# Decoupling the two spins with squares of Cholesky vectors: 6 electrons in 4 orbitals of Ni(CO)F⁻ with its Ni–C bond stretched to 2.25 Å

Ni(CO)F⁻, linear at the metal, with its Ni–C bond stretched from 1.76 to 2.25 Å. It lies along z. We keep 6 electrons in 4 localized RHF/def2-SVP orbitals, and freeze the other 46. Filled in the mean field: 1 = dxy(Ni), 2 = dx²−y²(Ni), 3 = s(Ni). Empty: 4 = sd(Ni). The exchange integrals (pq|pq) listed below are rounded up, to keep the repulsion positive.

H = Σ h_pq E_pq + ½ Σ (pq|rs) (E_pq E_rs − δ_qr E_ps), where E_pq = a†_p↑ a_q↑ + a†_p↓ a_q↓. It is defined by these rounded integrals, in units of 10 millihartree, with h_pq = h_qp and (pq|rs) = (qp|rs) = (rs|pq). Any others are zero.
h11 = −398, h22 = −398, h33 = −187, h44 = −325, h34 = 78
(11|11) = 100, (11|22) = 96, (11|33) = 40, (11|44) = 79, (22|22) = 100, (22|33) = 40, (22|44) = 79, (33|33) = 28, (33|44) = 37, (44|44) = 75
(12|12) = 3, (13|13) = 2, (14|14) = 4, (23|23) = 2, (24|24) = 4, (34|34) = 7
(11|34) = −19, (22|34) = −19, (33|34) = −5, (44|34) = −18
(13|14) = −1, (23|24) = −1

Proved bounds are rounded outwards, and the gaps between them come from the printed numbers. Means, estimates and other approximate numbers below are rounded one at a time, so a list of them can miss its exact total in the last digit, and one that shows as zero may just be small. The bounds and gains that are used to compare choices come from unrounded coefficients, so a proof with rounded ones can differ from them. Choices that are combined are tuned again together, so their gains do not simply add.

The aim is to bound the lowest energy E of 6 electrons from below. Every level has a state with three electrons of each spin. One spin then has 4 states, against 16 for both together. So the plan is to pay for the repulsion between opposite spins with squares, and to solve what is left for each spin exactly.

## A trial state

H is small enough to diagonalize numerically, so we use the ground state and its energy to choose a short trial state, allowing up to seven configurations and 26 determinants in all. For an upper bound, mix these configurations, where |2220⟩ means a†_1↑ a†_1↓ a†_2↑ a†_2↓ a†_3↑ a†_3↓ acting on the vacuum, and so on:
φ1 = |2220⟩
φ2 = |2022⟩ + |0222⟩
φ3 = |2202⟩
The determinant |2220⟩ has the energy −2·398 − 2·398 − 2·187 + 100 + 100 + 28 + 4·96 + 4·40 + 4·40 − 2·3 − 2·2 − 2·2 = −1048. By the Slater–Condon rules, the lower triangle of ⟨φi|H + 1048|φj⟩ is
φ1: 0
φ2: 8, 64
φ3: 7, 4, 75
Take ψ = 50 φ1 − 6 φ2 − 4 φ3. Then ⟨ψ|H + 1048|ψ⟩ = −3904 and ⟨ψ|ψ⟩ = 2588, so E ≤ −1048 − 3904/2588 ≤ −1049.50.

## The repulsion between the spins

For one spin, let δn1 be the occupation of orbital 1 less its value in φ1, let T12 = a†_1 a_2 + a†_2 a_1, and so on, and let X_pq be δn_p for p = q and T_pq for p < q. Then
H = −580 + H↑ + H↓ + C, with C = Σ (pq|rs) X_pq↑ X_rs↓.
Here H↑ has all the terms that act only on up electrons, along with the mean field of the down electrons in φ1, and likewise H↓. Eliminate δn4, since the δn add up to zero, and factorize C by Cholesky's method, each time taking the largest remaining diagonal element among the T that excite φ1. With the vectors rounded, and their weights lowered to keep the rest positive,
C = 6.9 L1↑ L1↓ + 3.9 L2↑ L2↓ + 3.9 L3↑ L3↓ + C′
L1 = T34 − 0.14 δn1 − 0.14 δn2 + 1.86 δn3
L2 = T14 − 0.25 T13
L3 = T24 − 0.25 T23
Exact elimination shows that the matrix of C′ is positive too, so C′ is a sum of more such terms.

## The plain squares

The square (L↑ + L↓)² shows that L↑ L↓ ≥ −½ L↑² − ½ L↓². Using this for every term cancels the repulsion within each spin too, and leaves each spin the one-electron operator
F = −241.5 + 19.5 δn1 + 19.5 δn2 + 9.5 δn3 + 20 δn4 + 4.5 T34
Its lowest eigenvalue, rounded down and checked in exact arithmetic, gives Onsager's bound, E ≥ −580 − 2·243.17 = −1066.34, which is about 16.84 below the upper bound. In φ1, each T_ia from a filled to an empty orbital has ⟨T_ia²⟩ = 1, so these squares have the mean Σ (ia|ia) = 4 + 4 + 7 = 15.

## Squares that nearly vanish

Let A be the anti-Hermitian partner of L, with a†_i a_a − a†_a a_i in place of each such T_ia, and no other terms. Then L + A annihilates φ1. For any w > 0 and any y,
w |L↑ + y A↑ + L↓/4w|² = ½ L↑ L↓ + w |L↑ + y A↑|² + L↓²/16w,
where |B|² = B†B, and the same square with the spins exchanged pays for the other half. The plain square has w = ¼ and y = 0. With y near 1, a larger w lowers φ1 less, but lowers the state that L excites more. Suppose that L has the weight K, and that the state excited by its first T lies Δ above φ1 in F. If nothing else mattered, the best values would be w = √(Δ² + K²)/4K and y = Δ/√(Δ² + K²), and would raise the bound by K + Δ − √(Δ² + K²).

That estimate takes each vector alone, and ignores all other states and terms. The last column is what each really adds to those above it, with every w and y tuned (computed, not proved).

| vector | K | Δ | estimated w | estimated gain | computed gain |
| --- | --- | --- | --- | --- | --- |
| L1 | 6.9 | 10.5 | 0.5 | 4.84 | 4.33 |
| L2 | 3.9 | 0.5 | 0.3 | 0.47 | 0.00 |
| L3 | 3.9 | 0.5 | 0.3 | 0.47 | 0.98 |

Treat L1 and L3, and keep the plain squares for the rest. Each spin is then left with the matrix F − Σ K (w |L + y A|² + L²/16w − ½ L²). Rounding can spoil the best w and y, so for a proof we tune them three times, with different safety margins, and keep the best rounded set.
Tuning gives (w, y) = (0.25, 1.18) for L1 and (w, y) = (0.27, −0.23) for L3. With one spin's occupations written in a row, the diagonal elements of its matrix are then about
1110: −240.4, 1101: −237.5, 1011: −240.6, 0111: −241.0
Its lowest eigenvector has a weight of about 0.00 on the mean field, and its lowest eigenvalue is at least −241. So E ≥ −580 − 2·241 = −1062.

The lower bound is at most 12.50 below the upper bound. Evaluating each nonnegative part in ψ shows where that slack lies.

| part | slack |
| --- | --- |
| the squares for L1 | 2.80 |
| the squares for L3 | 3.97 |
| the plain squares for the rest of C | 4.46 |
| each spin's matrix, above its lowest eigenvalue | 1.26 |
| rounding of the total and of the rows above | 0.01 |

## Recentring

Each spin can now move away from the mean field without paying for the repulsion between the two spins' displacements. To make it pay, measure each X from a new centre x. Then
C = Σ (pq|rs) [(X↑ − x)_pq (X↓ − x)_rs + x_pq (X↑ + X↓ − x)_rs].
Treat the first term as before, with the same A, and give each spin its own linear term and half of the constant. The best centres are the means of the X in the lowest state, or mixture of states, that results.

In the present eigenvector, the largest means are about −1.00 for δn1 and 1.00 for δn4. With every vector treated, and the centres tuned to suit, going back to the plain square would lose about 1.93 for L2 (computed, not proved). So treat L2 too. For that choice, a numerical search leads to the centres −0.12 for δn1, −0.12 for δn2, −0.05 for δn3, 0.29 for δn4 and −0.01 for T34.
Tuning gives (w, y) = (0.38, 0.92) for L1, (w, y) = (0.35, 0.69) for L2 and (w, y) = (0.35, 0.69) for L3. With one spin's occupations written in a row, the diagonal elements of its matrix are then about
1110: −237.9, 1101: −237.6, 1011: −237.5, 0111: −237.5
Its lowest eigenvector has a weight of about 1.00 on the mean field, and its lowest eigenvalue is at least −237.88. So E ≥ −580 − 2·237.88 = −1055.76.

The lower bound is at most 6.26 below the upper bound. Evaluating each nonnegative part in ψ shows where that slack lies.

| part | slack |
| --- | --- |
| the squares for L1 | 1.66 |
| the squares for L2 | 0.83 |
| the squares for L3 | 0.83 |
| the plain squares for the rest of C | 2.90 |
| each spin's matrix, above its lowest eigenvalue | 0.02 |
| rounding of the total and of the rows above | 0.02 |

## Result

So −1055.76 ≤ E ≤ −1049.50 is proved for this Hamiltonian. The window is 6.26 wide (about 63 millihartree), against the 1.5 by which the upper bound lies below the mean-field determinant. Diagonalizing in floating point gives E ≈ −1049.51, which isn't part of the proof.

# The same method for one C=S bond and one lone pair of the cation [CH+]=S with its S–C–H angle at 115°

The cation CHS⁺ (SMILES [CH+]=S), with its S–C–H angle set to 115°. Bond lengths in Å: C–S 1.48. We keep 6 electrons in 5 localized RHF/6-31G orbitals, and freeze the other 16. Filled in the mean field: 1 = σ(C–S), 2 = sp(S), 3 = π(C–S). Empty: 4 = π*(C–S), 5 = σ*(C–S). The exchange integrals (pq|pq) listed below are rounded up, to keep the repulsion positive.

H = Σ h_pq E_pq + ½ Σ (pq|rs) (E_pq E_rs − δ_qr E_ps), where E_pq = a†_p↑ a_q↑ + a†_p↓ a_q↓. It is defined by these rounded integrals, in units of 10 millihartree, with h_pq = h_qp and (pq|rs) = (qp|rs) = (rs|pq). Any others are zero.
h11 = −371, h22 = −312, h33 = −285, h44 = −249, h55 = −240, h12 = −22, h15 = 7, h25 = 15, h34 = 11
(11|11) = 72, (11|22) = 38, (11|33) = 47, (11|44) = 48, (11|55) = 57, (22|22) = 59, (22|33) = 41, (22|44) = 34, (22|55) = 41, (33|33) = 43, (33|44) = 41, (33|55) = 43, (44|44) = 48, (44|55) = 45, (55|55) = 52
(12|12) = 2, (13|13) = 6, (14|14) = 3, (15|15) = 12, (23|23) = 6, (24|24) = 5, (25|25) = 6, (34|34) = 13, (35|35) = 3, (45|45) = 4
(11|12) = 1, (11|15) = 6, (11|25) = −8, (11|34) = 5, (22|15) = −8, (22|25) = 4, (22|34) = −11, (33|12) = 1, (33|25) = −4, (33|34) = −2, (44|15) = 6, (44|25) = −4, (44|34) = 7, (55|15) = 4, (55|25) = −4, (55|34) = 2
(12|15) = −2, (12|25) = −2, (12|34) = −1, (13|14) = 2, (13|23) = 2, (13|24) = −2, (13|35) = −1, (13|45) = 4, (14|23) = −1, (14|35) = 2, (14|45) = 2, (15|25) = −2, (15|34) = 9, (23|24) = −5, (23|35) = −2, (23|45) = 1, (24|35) = 1, (24|45) = −1, (25|34) = −2

The aim is to bound the lowest energy E of 6 electrons from below. Every level has a state with three electrons of each spin. One spin then has 10 states, against 100 for both together.

## A trial state

H is small enough to diagonalize numerically, so we use the ground state and its energy to choose a short trial state, allowing up to seven configurations and 26 determinants in all. For an upper bound, mix these configurations, where |22↑↓0⟩ means a†_1↑ a†_1↓ a†_2↑ a†_2↓ a†_3↑ a†_4↓ acting on the vacuum, and so on:
φ1 = |22200⟩
φ2 = |22020⟩
φ3 = |↑2↑↓↓⟩ − 2|↑2↓↑↓⟩ + |↑2↓↓↑⟩ + |↓2↑↑↓⟩ − 2|↓2↑↓↑⟩ + |↓2↓↑↑⟩
φ4 = |02202⟩
φ5 = |22↑↓0⟩ − |22↓↑0⟩
φ6 = |2↑↑↓↓⟩ − |2↑↓↑↓⟩ − |2↓↑↓↑⟩ + |2↓↓↑↑⟩
φ7 = |20202⟩
The determinant |22200⟩ has the energy −2·371 − 2·312 − 2·285 + 72 + 59 + 43 + 4·38 + 4·47 + 4·41 − 2·2 − 2·6 − 2·6 = −1286. By the Slater–Condon rules, the lower triangle of ⟨φi|H + 1286|φj⟩ is
φ1: 0
φ2: 13, 61
φ3: 54, 30, 1890
φ4: 12, 0, 30, 236
φ5: 0, 18, 36, 0, 78
φ6: −10, −10, 108, 0, −6, 568
φ7: 6, 0, 0, 2, 0, −10, 207
Take ψ = 200 φ1 − 39 φ2 − 5 φ3 − 9 φ4 + 10 φ5 + 4 φ6 − 5 φ7. Then ⟨ψ|H + 1286|ψ⟩ = −205130 and ⟨ψ|ψ⟩ = 42191, so E ≤ −1286 − 205130/42191 ≤ −1290.86.

## The repulsion between the spins

For one spin, let δn1 be the occupation of orbital 1 less its value in φ1, let T12 = a†_1 a_2 + a†_2 a_1, and so on, and let X_pq be δn_p for p = q and T_pq for p < q. Then
H = −426 + H↑ + H↓ + C, with C = Σ (pq|rs) X_pq↑ X_rs↓.
Eliminate δn5, since the δn add up to zero, and factorize C by Cholesky's method, each time taking the largest remaining diagonal element among the T that excite φ1. With the vectors rounded, and their weights lowered to keep the rest positive,
C = 12.9 L1↑ L1↓ + 5.8 L2↑ L2↓ + 5.5 L3↑ L3↓ + 4.9 L4↑ L4↓ + 2.9 L5↑ L5↓ + 1.4 L6↑ L6↓ + C′
L1 = T34 + 0.23 δn1 − δn2 − 0.31 δn3 + 0.38 δn4 − 0.08 T12 + 0.69 T15 − 0.15 T25
L2 = T15 − 0.01 δn1 − 0.53 δn2 − 0.21 δn3 − 0.24 δn4 − 0.22 T12 − 0.11 T25 + 0.02 T34
L3 = T25 − 0.63 δn1 + 1.02 δn2 − 0.13 δn3 + 0.1 δn4 − 0.41 T12 − 0.01 T34
L4 = T24 − 0.4 T13 − T23 + 0.2 T35 − 0.2 T45
L5 = T14 + 0.67 T13 − 0.33 T23 + 0.67 T35 + 0.67 T45
L6 = T35 − 1.27 T13 + 0.04 T14 − 0.25 T23 + 0.01 T24 − 0.74 T45
Exact elimination shows that the matrix of C′ is positive too, so C′ is a sum of more such terms.

## The plain squares

The square (L↑ + L↓)² shows that L↑ L↓ ≥ −½ L↑² − ½ L↓². Using this for every term cancels the repulsion within each spin too, and leaves each spin the one-electron operator
F = −451 − 104.5 δn1 − 75 δn2 − 58.5 δn3 − 39.5 δn4 + 3.5 δn5 − 18.5 T12 − 1.5 T15 + 1.5 T25 − 6 T34
Its lowest eigenvalue, rounded down and checked in exact arithmetic, gives Onsager's bound, E ≥ −426 − 2·452.8 = −1331.6, which is about 40.74 below the upper bound. In φ1, each T_ia from a filled to an empty orbital has ⟨T_ia²⟩ = 1, so these squares have the mean Σ (ia|ia) = 3 + 12 + 5 + 6 + 13 + 3 = 42.

## Squares that nearly vanish

The last column is what each really adds to those above it, with every w and y tuned (computed, not proved).

| vector | K | Δ | estimated w | estimated gain | computed gain |
| --- | --- | --- | --- | --- | --- |
| L1 | 12.9 | 19 | 0.4 | 8.93 | 10.65 |
| L2 | 5.8 | 108 | 4.7 | 5.64 | 4.94 |
| L3 | 5.5 | 78.5 | 3.6 | 5.31 | 4.85 |
| L4 | 4.9 | 35.5 | 1.8 | 4.56 | 6.07 |
| L5 | 2.9 | 65 | 5.6 | 2.84 | 2.10 |
| L6 | 1.4 | 62 | 11.1 | 1.38 | 0.19 |

Treat L1, L2, L3, L4 and L5, and keep the plain squares for the rest.
Tuning gives (w, y) = (0.33, 0.71) for L1, (w, y) = (1.41, 0.99) for L2, (w, y) = (0.75, 0.95) for L3, (w, y) = (0.62, 1.39) for L4 and (w, y) = (0.55, 1) for L5. With one spin's occupations written in a row, the lowest diagonal elements of its matrix are then about
11100: −437.4, 11010: −435.7, 10110: −430.4, 01110: −390.8, 11001: −391.4, 10101: −387.4, 10011: −398.5, 00111: −378.4
Its lowest eigenvector has a weight of about 0.75 on the mean field, and its lowest eigenvalue is at least −438.5. So E ≥ −426 − 2·438.5 = −1303.

The lower bound is at most 12.14 below the upper bound.

| part | slack |
| --- | --- |
| the squares for L1 | 3.12 |
| the squares for L2 | 0.42 |
| the squares for L3 | 0.81 |
| the squares for L4 | 2.25 |
| the squares for L5 | 0.84 |
| the plain squares for the rest of C | 2.29 |
| each spin's matrix, above its lowest eigenvalue | 2.40 |
| rounding of the total and of the rows above | 0.01 |

## Recentring

Each spin can now move away from the mean field without paying for the repulsion between the two spins' displacements. To make it pay, measure each X from a new centre x.

In the present eigenvector, the largest means are about −0.25 for δn3, 0.25 for δn4 and 0.83 for T34. With every vector treated, and the centres tuned to suit, going back to the plain square would lose about 0.81 for L6 (computed, not proved). So treat L6 too. For that choice, a numerical search leads to the centres −0.01 for δn2, −0.15 for δn3, 0.15 for δn4, 0.01 for δn5, 0.01 for T12, −0.04 for T15, 0.02 for T25 and 0.03 for T34.
Tuning gives (w, y) = (0.39, 0.71) for L1, (w, y) = (1.64, 0.99) for L2, (w, y) = (1.13, 0.96) for L3, (w, y) = (0.56, 0.93) for L4, (w, y) = (0.85, 1.08) for L5 and (w, y) = (0.45, 0.95) for L6. With one spin's occupations written in a row, the lowest diagonal elements of its matrix are then about
11100: −436.0, 11010: −435.4, 10110: −421.8, 01110: −394.6, 11001: −394.3, 10101: −396.5, 10011: −403.3, 01011: −391.8
Its lowest eigenvector has a weight of about 0.98 on the mean field, and its lowest eigenvalue is at least −436.08. So E ≥ −426 − 2·436.08 = −1298.16.

The lower bound is at most 7.30 below the upper bound.

| part | slack |
| --- | --- |
| the squares for L1 | 2.17 |
| the squares for L2 | 0.44 |
| the squares for L3 | 0.57 |
| the squares for L4 | 1.54 |
| the squares for L5 | 0.56 |
| the squares for L6 | 0.44 |
| the plain squares for the rest of C | 1.02 |
| each spin's matrix, above its lowest eigenvalue | 0.56 |

## Result

So −1298.16 ≤ E ≤ −1290.86 is proved for this Hamiltonian. The window is 7.30 wide (about 73 millihartree), against the 4.86 by which the upper bound lies below the mean-field determinant. Diagonalizing in floating point gives E ≈ −1291.33, which isn't part of the proof.

# The same method for one C=S bond and one lone pair of the cation [CH+]=S with its S–C–H angle at 180°

The cation CHS⁺ (SMILES [CH+]=S), with its S–C–H angle set to 180°. Bond lengths in Å: C–S 1.48. We keep 6 electrons in 5 localized RHF/6-31G orbitals, and freeze the other 16. Filled in the mean field: 1 = σ(C–S), 2 = s(S), 3 = π(C–S). Empty: 4 = π*(C–S), 5 = σ*(C–S). The exchange integrals (pq|pq) listed below are rounded up, to keep the repulsion positive.

H = Σ h_pq E_pq + ½ Σ (pq|rs) (E_pq E_rs − δ_qr E_ps), where E_pq = a†_p↑ a_q↑ + a†_p↓ a_q↓. It is defined by these rounded integrals, in units of 10 millihartree, with h_pq = h_qp and (pq|rs) = (qp|rs) = (rs|pq). Any others are zero.
h11 = −371, h22 = −309, h33 = −283, h44 = −251, h55 = −243, h12 = −23, h15 = 4, h25 = 17, h34 = 9
(11|11) = 71, (11|22) = 38, (11|33) = 47, (11|44) = 48, (11|55) = 58, (22|22) = 58, (22|33) = 40, (22|44) = 35, (22|55) = 42, (33|33) = 43, (33|44) = 42, (33|55) = 44, (44|44) = 46, (44|55) = 44, (55|55) = 53
(12|12) = 2, (13|13) = 6, (14|14) = 3, (15|15) = 12, (23|23) = 6, (24|24) = 5, (25|25) = 6, (34|34) = 13, (35|35) = 3, (45|45) = 4
(11|12) = 1, (11|15) = 8, (11|25) = −9, (11|34) = 6, (22|15) = −8, (22|25) = 4, (22|34) = −11, (33|12) = 1, (33|15) = 1, (33|25) = −4, (44|15) = 6, (44|25) = −4, (44|34) = 6, (55|15) = 4, (55|25) = −5, (55|34) = 2
(12|15) = −2, (12|25) = −2, (12|34) = −1, (13|14) = 2, (13|23) = 2, (13|24) = −2, (13|45) = 4, (14|23) = −1, (14|35) = 2, (14|45) = 2, (15|25) = −2, (15|34) = 9, (23|24) = −5, (23|35) = −2, (23|45) = 1, (24|35) = 1, (24|45) = −1, (25|34) = −2

The aim is to bound the lowest energy E of 6 electrons from below. Every level has a state with three electrons of each spin. One spin then has 10 states, against 100 for both together.

## A trial state

H is small enough to diagonalize numerically, so we use the ground state and its energy to choose a short trial state, allowing up to seven configurations and 26 determinants in all. For an upper bound, mix these configurations, where |↑2↓↑↓⟩ means a†_1↑ a†_2↑ a†_2↓ a†_3↓ a†_4↑ a†_5↓ acting on the vacuum, and so on:
φ1 = |22200⟩
φ2 = |22020⟩
φ3 = |↑2↑↓↓⟩ − 2|↑2↓↑↓⟩ + |↑2↓↓↑⟩ + |↓2↑↑↓⟩ − 2|↓2↑↓↑⟩ + |↓2↓↑↑⟩
φ4 = |02202⟩
φ5 = |2↑↑↓↓⟩ − |2↑↓↑↓⟩ − |2↓↑↓↑⟩ + |2↓↓↑↑⟩
φ6 = |20202⟩
φ7 = |20220⟩
The determinant |22200⟩ has the energy −2·371 − 2·309 − 2·283 + 71 + 58 + 43 + 4·38 + 4·47 + 4·40 − 2·2 − 2·6 − 2·6 = −1282. By the Slater–Condon rules, the lower triangle of ⟨φi|H + 1282|φj⟩ is
φ1: 0
φ2: 13, 59
φ3: 54, 30, 1914
φ4: 12, 0, 30, 240
φ5: −10, −10, 114, 0, 564
φ6: 6, 0, 0, 2, −10, 209
φ7: 5, 6, 0, 0, −4, 4, 136
Take ψ = 200 φ1 − 37 φ2 − 5 φ3 − 9 φ4 + 4 φ5 − 5 φ6 − 5 φ7. Then ⟨ψ|H + 1282|ψ⟩ = −200530 and ⟨ψ|ψ⟩ = 41864, so E ≤ −1282 − 200530/41864 ≤ −1286.79.

## The repulsion between the spins

For one spin, let δn1 be the occupation of orbital 1 less its value in φ1, let T12 = a†_1 a_2 + a†_2 a_1, and so on, and let X_pq be δn_p for p = q and T_pq for p < q. Then
H = −422 + H↑ + H↓ + C, with C = Σ (pq|rs) X_pq↑ X_rs↓.
Eliminate δn5, since the δn add up to zero, and factorize C by Cholesky's method, each time taking the largest remaining diagonal element among the T that excite φ1. With the vectors rounded, and their weights lowered to keep the rest positive,
C = 12.9 L1↑ L1↓ + 5.8 L2↑ L2↓ + 5.5 L3↑ L3↓ + 4.9 L4↑ L4↓ + 2.9 L5↑ L5↓ + 1.4 L6↑ L6↓ + C′
L1 = T34 + 0.31 δn1 − δn2 − 0.15 δn3 + 0.31 δn4 − 0.08 T12 + 0.69 T15 − 0.15 T25
L2 = T15 + 0.21 δn1 − 0.53 δn2 − 0.28 δn3 − 0.13 δn4 − 0.22 T12 − 0.11 T25 + 0.02 T34
L3 = T25 − 0.58 δn1 + 1.19 δn2 + 0.09 δn3 + 0.27 δn4 − 0.41 T12 − 0.01 T34
L4 = T24 − 0.4 T13 − T23 + 0.2 T35 − 0.2 T45
L5 = T14 + 0.67 T13 − 0.33 T23 + 0.67 T35 + 0.67 T45
L6 = T35 − 0.61 T13 + 0.04 T14 − 0.25 T23 + 0.01 T24 − 0.74 T45
Exact elimination shows that the matrix of C′ is positive too, so C′ is a sum of more such terms.

## The plain squares

The square (L↑ + L↓)² shows that L↑ L↓ ≥ −½ L↑² − ½ L↓². Using this for every term cancels the repulsion within each spin too, and leaves each spin the one-electron operator
F = −451 − 106 δn1 − 75.5 δn2 − 58.5 δn3 − 36.5 δn4 + 6 δn5 − 19.5 T12 + 2 T25 − 2.5 T34
Its lowest eigenvalue, rounded down and checked in exact arithmetic, gives Onsager's bound, E ≥ −422 − 2·451.34 = −1324.68, which is about 37.89 below the upper bound. In φ1, each T_ia from a filled to an empty orbital has ⟨T_ia²⟩ = 1, so these squares have the mean Σ (ia|ia) = 3 + 12 + 5 + 6 + 13 + 3 = 42.

## Squares that nearly vanish

The last column is what each really adds to those above it, with every w and y tuned (computed, not proved).

| vector | K | Δ | estimated w | estimated gain | computed gain |
| --- | --- | --- | --- | --- | --- |
| L1 | 12.9 | 22 | 0.5 | 9.40 | 13.07 |
| L2 | 5.8 | 112 | 4.8 | 5.65 | 4.88 |
| L3 | 5.5 | 81.5 | 3.7 | 5.31 | 5.06 |
| L4 | 4.9 | 39 | 2.0 | 4.59 | 3.79 |
| L5 | 2.9 | 69.5 | 6.0 | 2.84 | 3.51 |
| L6 | 1.4 | 64.5 | 11.5 | 1.38 | 0.87 |

Treat L1, L2, L3, L4, L5 and L6, and keep the plain squares for the rest.
Tuning gives (w, y) = (0.39, 0.71) for L1, (w, y) = (1.55, 0.99) for L2, (w, y) = (1.12, 0.97) for L3, (w, y) = (0.58, 0.97) for L4, (w, y) = (0.85, 1.08) for L5 and (w, y) = (0.6, 0.94) for L6. With one spin's occupations written in a row, the lowest diagonal elements of its matrix are then about
11100: −435.6, 11010: −435.3, 10110: −423.4, 01110: −393.1, 11001: −393.7, 10101: −396.9, 10011: −406.1, 01011: −386.0
Its lowest eigenvector has a weight of about 0.97 on the mean field, and its lowest eigenvalue is at least −435.76. So E ≥ −422 − 2·435.76 = −1293.52.

The lower bound is at most 6.73 below the upper bound.

| part | slack |
| --- | --- |
| the squares for L1 | 2.14 |
| the squares for L2 | 0.43 |
| the squares for L3 | 0.55 |
| the squares for L4 | 1.18 |
| the squares for L5 | 0.54 |
| the squares for L6 | 0.33 |
| the plain squares for the rest of C | 0.90 |
| each spin's matrix, above its lowest eigenvalue | 0.66 |

We also tried measuring each X in the squares from a new centre, found by a numerical search. A proof with the new centres raises the bound by only about 0.10, so keep the simpler one.

## Result

So −1293.52 ≤ E ≤ −1286.79 is proved for this Hamiltonian. The window is 6.73 wide (about 67 millihartree), against the 4.79 by which the upper bound lies below the mean-field determinant. Diagonalizing in floating point gives E ≈ −1287.15, which isn't part of the proof.